The order of the low levels of Be₂⁶⁺ at R = 1.5 bohr

Two electrons move in the continuum around fixed nuclei: Be(1) and Be(2) are a distance R apart, where R = 1.5. In atomic units Ĥ = h₁ + h₂ + 1/r₁₂, with h = −∇²/2 − 4/r_Be(1) − 4/r_Be(2). Energies omit the nuclear repulsion, 16/1.5 ≈ 10.667. The point group is D∞h, of whose rotations about the z axis only multiples of 45° are used to sort the states. Levels are numbered 1¹Σg⁺, 2¹Σg⁺, … in each sector. How much of their order can be proved?

Bounds are rounded outwards (lower ones down, upper ones up). Gaps come from the printed numbers.

The states of h below −1.63 are counted by the eigenvalues above 1 of its Birman–Schwinger kernel. Expanding that in 1300 Sturmians, with a bound on the rest, shows that eigenvalue number 28 is at most 0.969, so there are only 27: 5×σg + 4×σu + 3×πu + 2×πg + 2×δg + δu + φu. Gaussian orbitals |i⟩ approximate those, and πu + 2×σg + 2×σu + πg more allow for correlation. Bounds on their residuals prove h ≥ Σ eᵢ|i⟩⟨i| − 1.63(1 − P), where P projects on all 35. These are the main ones used below, with their radius about the centre of charge and their e:

orbital | √⟨r²⟩ | e
1σg | 0.824 | −10.860
1σu | 0.858 | −10.519
2σg | 0.956 | −5.001
1πu | 1.18 | −4.752
3σg | 1.7 | −3.961
1πg | 1.5 | −3.641
2σu | 1.8 | −3.640

Without repulsion a configuration has its bare energy, the sum of its e. A state with an electron outside P is only known to lie above −10.860 − 1.63 = −12.490, a ceiling on every bound from these orbitals. Bazley's projection restores part of the repulsion: by Cauchy–Schwarz, 1/r₁₂ is at least the operator that is (Q r₁₂ Q)⁻¹ on a set Q of configurations and 0 elsewhere, so that replacement lowers every level. Here Q holds all 1225 products, and the true Ĥ in the same space gives upper bounds (11 s). Each gap is relative to the level's distance below the one-electron ion at −10.858.

level | leading configuration (uncertified) | its bare energy | lower | upper | gap
1¹Σg⁺ | (1σg)² 69% | −10.860 − 10.860 = −21.720 | −20.770 | −20.756 | 0.14%
1³Σu⁺ | 1σg 1σu over 99% | −10.860 − 10.519 = −21.379 | −20.692 | −20.685 | 0.071%
1¹Σu⁺ | 1σg 1σu 98% | −10.860 − 10.519 = −21.379 | −19.257 | −19.025 | 2.8%
2¹Σg⁺ | (1σu)² 68% | −10.519 − 10.519 = −21.038 | −19.170 | −18.945 | 2.8%
1³Σg⁺ | 1σg 2σg 98% | −10.860 − 5.001 = −15.861 | −14.930 | −14.901 | 0.72%
1³Πu | 1σg 1πu 97% | −10.860 − 4.752 = −15.612 | −14.822 | −14.803 | 0.48%
3¹Σg⁺ | 1σg 2σg 95% | −10.860 − 5.001 = −15.861 | −14.762 | −14.658 | 2.7%
1¹Πu | 1σg 1πu 95% | −10.860 − 4.752 = −15.612 | −14.760 | −14.723 | 0.96%
2³Σu⁺ | 1σu 2σg 98% | −10.519 − 5.001 = −15.520 | −14.603 | −14.573 | 0.81%
1³Πg | 1σu 1πu 93% | −10.519 − 4.752 = −15.271 | −14.490 | −14.471 | 0.53%
1¹Πg | 1σu 1πu 89% | −10.519 − 4.752 = −15.271 | −14.483 | −14.460 | 0.64%
2¹Σu⁺ | 1σu 2σg 96% | −10.519 − 5.001 = −15.520 | −14.446 | −14.352 | 2.7%
2³Σg⁺ | 1σg 3σg 92% | −10.860 − 3.961 = −14.821 | −14.207 | −14.196 | 0.33%
4¹Σg⁺ | 1σg 3σg 87% | −10.860 − 3.961 = −14.821 | −14.167 | −14.147 | 0.61%
3¹Σu⁺ | 1σg 2σu 53% | −10.860 − 3.640 = −14.500 | −14.024 | −14.016 | 0.25%
3³Σu⁺ | 1σg 2σu 57% | −10.860 − 3.640 = −14.500 | −14.010 | −14.001 | 0.29%
2³Πg | 1σg 1πg 92% | −10.860 − 3.641 = −14.501 | −13.730 | −13.692 | 1.3%
2¹Πg | 1σg 1πg 86% | −10.860 − 3.641 = −14.501 | −13.666 | −13.592 | 2.7%
4³Σu⁺ | 1σu 3σg 56% | −10.519 − 3.961 = −14.480 | −13.657 | −13.633 | 0.86%
4¹Σu⁺ | 1σu 3σg 50% | −10.519 − 3.961 = −14.480 | −13.564 | −13.498 | 2.5%
3³Σg⁺ | 1σu 2σu 90% | −10.519 − 3.640 = −14.159 | −13.476 | −13.455 | 0.81%

The same calculation puts every other level at −13.417 or above, so exactly 8·1 + 3·2 + 7·3 + 3·6 = 53 states lie lower, counting each level's spin and spatial degeneracy. The proved order is 1¹Σg⁺ < 1³Σu⁺ < {1¹Σu⁺, 2¹Σg⁺} < 1³Σg⁺ < 1³Πu < {3¹Σg⁺, 1¹Πu} < 2³Σu⁺ < {1³Πg, 1¹Πg} < 2¹Σu⁺ < 2³Σg⁺ < 4¹Σg⁺ < 3¹Σu⁺ < 3³Σu⁺ < 2³Πg < {2¹Πg, 4³Σu⁺} < 4¹Σu⁺ < 3³Σg⁺, with overlapping enclosures in braces. Repulsion puts 1¹Πg below 2¹Σu⁺, although 1σu 1πu starts 0.249 above 1σu 2σg.

Separate Temple–Lehmann bounds with correlated Gaussians narrow 1¹Σg⁺ to [−20.7569074, −20.7568566], 1³Σu⁺ to [−20.68526258, −20.68525652] and 1¹Σu⁺ to [−19.0398270, −19.0397995].

Where one configuration makes up at least half of both a triplet and a singlet of the same symmetry, the best of these enclosures test Hund's rule. The means are those of the pure configuration in each spin:

configuration | levels | ⟨r₁₂⟩ | ⟨1/r₁₂⟩ | singlet − triplet | lower level
1σg 1σu | 1³Σu⁺, 1¹Σu⁺ | 1.53, 0.549 | 0.695, 2.49 | [1.64542952, 1.64546308] | triplet
1σg 2σg | 1³Σg⁺, 3¹Σg⁺ | 1.18, 1.13 | 0.990, 1.27 | [0.139, 0.272] | triplet
1σg 1πu | 1³Πu, 1¹Πu | 1.38, 1.30 | 0.854, 0.979 | [0.043, 0.099] | triplet
1σu 2σg | 2³Σu⁺, 2¹Σu⁺ | 1.24, 1.12 | 0.978, 1.24 | [0.127, 0.251] | triplet
1σu 1πu | 1³Πg, 1¹Πg | 1.37, 1.35 | 0.864, 0.941 | [−0.012, 0.030] | undecided
1σg 3σg | 2³Σg⁺, 4¹Σg⁺ | 1.74, 1.71 | 0.693, 0.797 | [0.029, 0.060] | triplet
1σg 2σu | 3³Σu⁺, 3¹Σu⁺ | 1.84, 1.82 | 0.676, 0.772 | [−0.023, −0.006] | singlet
1σg 1πg | 2³Πg, 2¹Πg | 1.55, 1.53 | 0.799, 0.892 | [0.026, 0.138] | triplet
1σu 3σg | 4³Σu⁺, 4¹Σu⁺ | 1.75, 1.73 | 0.707, 0.785 | [0.069, 0.159] | triplet